Order of two Bloch levels at Γ in a tetragonal lattice with space group P4₂/m

A particle in the infinite continuum has H = −∇² + V, with

V = 0.2 C₁ − 0.1 C₂ + 0.3 C₃
C₁ = cos x + cos y
C₂ = cos x cos z − cos y cos z
C₃ = sin x sin y cos z

The coordinates are the phases bᵢ·r of the cell's reciprocal basis, so ∇² = ∂x² + ∂y² + 1.5∂z², with energies in units of ħ²b₁²/2m. Reciprocal vectors G = (h, j, l) have integer entries, and |G|² = h² + j² + 1.5l².

At Bloch vector k = (0, 0, 0), sector A is even under (x, y, z) → (−x, −y, −z), and odd under (y, −x, −z + π). Sector B is even under (−y, x, −z + π) and (x, y, −z). Bound their lowest levels, E_A and E_B, and Δ = E_B − E_A.

Bounds and percentage ranges are rounded outwards (lower limits down, upper ones up). Percentages, and bounds on Δ for this V, come from the printed numbers.

Term by term V ≥ −(0.2×2 + 0.1×2 + 0.3×1) = −0.9, and subdividing the cell proves V ≥ v = −0.448.

Sector A has symmetrized waves of kinetic energy 1, 1.5, 2, …, of which eleven are needed.

function | kinetic energy t | mean square
f₁ = cos x − cos y | 1 | 1
f₂ = cos z | 1.5 | 1/2
f₃ = sin x sin y | 2 | 1/4
f₄ = cos x cos z + cos y cos z | 2.5 | 1/2
f₅ = cos x cos y cos z | 3.5 | 1/8
f₆ = cos 2x − cos 2y | 4 | 1
f₇ = cos 2x cos z + cos 2y cos z | 5.5 | 1/2
f₈ = cos(2x + y) cos z + cos(x − 2y) cos z | 6.5 | 1/2
f₉ = cos(2x − y) cos z + cos(x + 2y) cos z | 6.5 | 1/2
f₁₀ = cos x cos 2z − cos y cos 2z | 7 | 1/2
f₁₁ = sin x sin y cos 2z | 8 | 1/8

C₁f₁ = (1/2) f₆
C₂f₁ = f₂ − 2 f₅ + (1/2) f₇
C₃f₁ = −(1/4) f₈ + (1/4) f₉
Vf₁ = −0.1 f₂ + 0.2 f₅ + 0.1 f₆ − 0.05 f₇ − 0.075 f₈ + 0.075 f₉
C₁f₂ = f₄
C₂f₂ = (1/2) f₁ + (1/2) f₁₀
C₃f₂ = (1/2) f₃ + (1/2) f₁₁
Vf₂ = −0.05 f₁ + 0.15 f₃ + 0.2 f₄ − 0.05 f₁₀ + 0.15 f₁₁

So f₁ has energy θ = 1, and squared couplings (after normalization) w₂ = 0.1²/2 = 0.005, w₅ = 0.2²/8 = 0.005, w₆ = 0.1² = 0.01, w₇ = 0.05²/2 = 0.00125, w₈ = 0.075²/2 = 0.0028125 and w₉ = 0.075²/2 = 0.0028125. Orthogonal to f₁ and f₂, H ≥ t + v ≥ 2 − 0.448 = 1.552. So E = 0.9814 is a lower bound if the Schur complement of H − E on f₁ and f₂ is nonnegative. Each other function lowers that by at most the product of its couplings over t + v − E, which leaves [[a, b], [b, c]], with
a = 0.0186 − 0.005/2.0706 − 0.01/2.5706 − 0.00125/4.0706 − 0.005625/5.0706 ≥ 0.01087
c = 0.2593 − 0.005625/0.5706 − 0.02/1.0706 − 0.00125/5.5706 − 0.0028125/6.5706 ≥ 0.2301
b = −0.05
As a > 0 and ac ≥ b², E_A ≥ 0.9814. From above, f₁ + u f₂ has energy (1 − 0.1 u + 0.75 u²)/(1 + 0.5 u²), and u = 0.2 gives E_A ≤ 0.9902.

Sector B starts at t = 0, 1, 2, …, of which nine are needed.

function | t | mean square
g₁ = 1 | 0 | 1
g₂ = cos x + cos y | 1 | 1
g₃ = cos x cos y | 2 | 1/4
g₄ = cos x cos z − cos y cos z | 2.5 | 1/2
g₅ = sin x sin y cos z | 3.5 | 1/8
g₆ = cos 2x + cos 2y | 4 | 1
g₇ = cos 2x cos z − cos 2y cos z | 5.5 | 1/2
g₈ = cos(2x + y) cos z − cos(x − 2y) cos z | 6.5 | 1/2
g₉ = cos(2x − y) cos z − cos(x + 2y) cos z | 6.5 | 1/2

C₁g₁ = g₂
C₂g₁ = g₄
C₃g₁ = g₅
Vg₁ = 0.2 g₂ − 0.1 g₄ + 0.3 g₅
C₁g₂ = g₁ + 2 g₃ + (1/2) g₆
C₂g₂ = (1/2) g₇
C₃g₂ = −(1/4) g₈ + (1/4) g₉
Vg₂ = 0.2 g₁ + 0.4 g₃ + 0.1 g₆ − 0.05 g₇ − 0.075 g₈ + 0.075 g₉

Here θ = 0, and w₂ = 0.2² = 0.04, w₄ = 0.1²/2 = 0.005 and w₅ = 0.3²/8 = 0.01125. Keeping g₁ and g₂, with E = −0.0454 below 2 − 0.448:
a = 0.0454 − 0.005/2.0974 − 0.01125/3.0974 ≥ 0.03938
c = 1.0454 − 0.04/1.5974 − 0.01/3.5974 − 0.00125/5.0974 − 0.005625/6.0974 ≥ 1.01641
b = 0.2
As a > 0 and ac ≥ b², E_B ≥ −0.0454. From above, g₁ + u g₂ has energy (0.4 u + u²)/(1 + u²), and u = −0.19 gives E_B ≤ −0.0385.

So far −1.0356 ≤ Δ ≤ −1.0199, which already puts B lower. Now let P project on a sector's n functions of least kinetic energy, listed above or not. Ritz's upper bound ignores the rest. Schur's lower bound keeps the couplings to them, but lowers V to −0.448 among them. Aronszajn's lowers W = V + 0.448 ≥ 0 to WP(PWP)⁻¹PW, and also bounds the second level, which Temple's inequality needs.

sector | n | Ritz (upper) | Schur | Aronszajn | Temple | (upper − best lower)/splitting | time
A | 1 | 1.000 | 0.945 | 0.949 | 0.745 | 5.0% | 5 ms
A | 3 | 0.9900 | 0.9816 | 0.9818 | 0.9395 | 0.80% | 5 ms
A | 8 | 0.9844 | 0.9829 | 0.9829 | 0.9691 | 0.15% | 5 ms
A | 19 | 0.9830642 | 0.9830618 | 0.9830618 | 0.9830123 | 0.00023% | 6 ms
B | 1 | 0.000 | −0.071 | −0.062 | −0.081 | 6.0% | 5 ms
B | 3 | −0.0392 | −0.0451 | −0.0450 | −0.0549 | 0.56% | 5 ms
B | 8 | −0.044184 | −0.044263 | −0.044261 | −0.044626 | 0.0075% | 5 ms
B | 20 | −0.04425616 | −0.04425688 | −0.04425688 | −0.04426372 | 7.0×10⁻⁵% | 6 ms

Hence −1.02732108 ≤ Δ ≤ −1.02731796, and B is lower. Among all the levels at this k (uncertified), E_A is band 4 and E_B is band 1.

First-order perturbation theory gives Δ = −1. Second order gives 1 − 0.005/0.5 − 0.005/2.5 − 0.01/3 − 0.00125/4.5 − 0.005625/5.5 ≈ 0.983366 for A, which is provably too high, by 0.029% to 0.030% of |Δ|. For B it gives 0 − 0.04/1 − 0.005/2.5 − 0.01125/3.5 ≈ −0.045214, which is provably too low, by about 0.093% of |Δ|.

With λV in place of V, the two unrounded second-order sums predict Δ ≈ −1 − 0.02858 λ².

λ | predicted | certified Δ
−1 | −1.03 | [−1.03, −1.02]
0.25 | −1.00 | [−1.01, −1.00]
0.5 | −1.01 | [−1.01, −1.00]
1 | −1.03 | [−1.03, −1.02]
2 | −1.11 | [−1.10, −1.09]
4 | −1.46 | [−1.23, −1.22]